The saturation field of a spin-½ Heisenberg strip with three sites and three triangles per cell

Each cell n ∈ ℤ has spins aₙ, bₙ and cₙ of length ½ (ħ = 1), and

H = H₀ − h Sᶻ_total, with H₀ = Σₙ [aₙ·bₙ + bₙ·cₙ + aₙ·cₙ + aₙ·aₙ₊₁ + cₙ·cₙ₊₁ + cₙ·aₙ₊₁].

Bracket h_sat, the least h at which the polarized state is a ground state.

Upper bounds are rounded up.

The polarized state has ⟨H₀⟩ = 1.5 per cell. A magnon (one spin lowered by a step) of momentum k costs an eigenvalue of h + T, where the Hermitian matrix T has

T_aa = −2.5 + cos k, T_bb = −1, T_cc = −2.5 + cos k, T_ab = 0.5, T_ac = 0.5 (1 + e^(−ik)), T_bc = 0.5.

With u = cos k, det(h + T) = h³ + 2uh² − 6h² + u²h − 7.5uh + 10.25h − u² + 5.25u − 4.25. This is h(h − 1.5)(h − 2.5) at k = 0 and (h − 3.5)(h² − 4.5h + 3) at k = π. Over all k, the largest root in h occurs at k ≈ 0.871π. Below it a magnon lowers the energy, so h_sat ≥ h₁ ≈ 3.71485.

For each spin let ν = ½ − Sᶻ and β = S⁺. Then, summing the quadratic form over sites, H = const + β†(h + T)β + V, with

V = Σₙ [ν(aₙ)ν(bₙ) + ν(bₙ)ν(cₙ) + ν(aₙ)ν(cₙ) + ν(aₙ)ν(aₙ₊₁) + ν(cₙ)ν(cₙ₊₁) + ν(cₙ)ν(aₙ₊₁)].

Every part is nonnegative at h₁, so h_sat = h₁ exactly.

For comparison, H is the sum of the translates of

K = a₂·b₂ + b₂·c₂ + a₂·c₂ + a₂·a₃ + c₁·c₂ + (1/2) (c₁·a₂ + c₂·a₃) − h[(1/2) (aᶻ₂ + aᶻ₃ + cᶻ₁ + cᶻ₂) + bᶻ₂],

whose polarized state lies below all its states with 1, 2, 3 and 4 magnons beyond h ≈ 4.5811, 3.260, 1.900 and 0.916 respectively (no larger number needs more than the highest of these), so h_sat ≤ 4.582. Adding to K the best terms that cancel between translates gives 3.71486.

With coupling g on cₙ·aₙ₊₁, the cluster b₁…b₃ confirms each h₁ as h_sat to 0.00001:

g | h₁ | reached at
−1 | 3.5 | k = π
0.25 | 3.5 | k = π
0.5 | 3.5 | k = π
1.5 | (5 + √11)/2 ≈ 4.1583 | k = π
2 | (11 + √57)/4 ≈ 4.6375 | k = π
3 | (13 + √89)/4 ≈ 5.6085 | k = π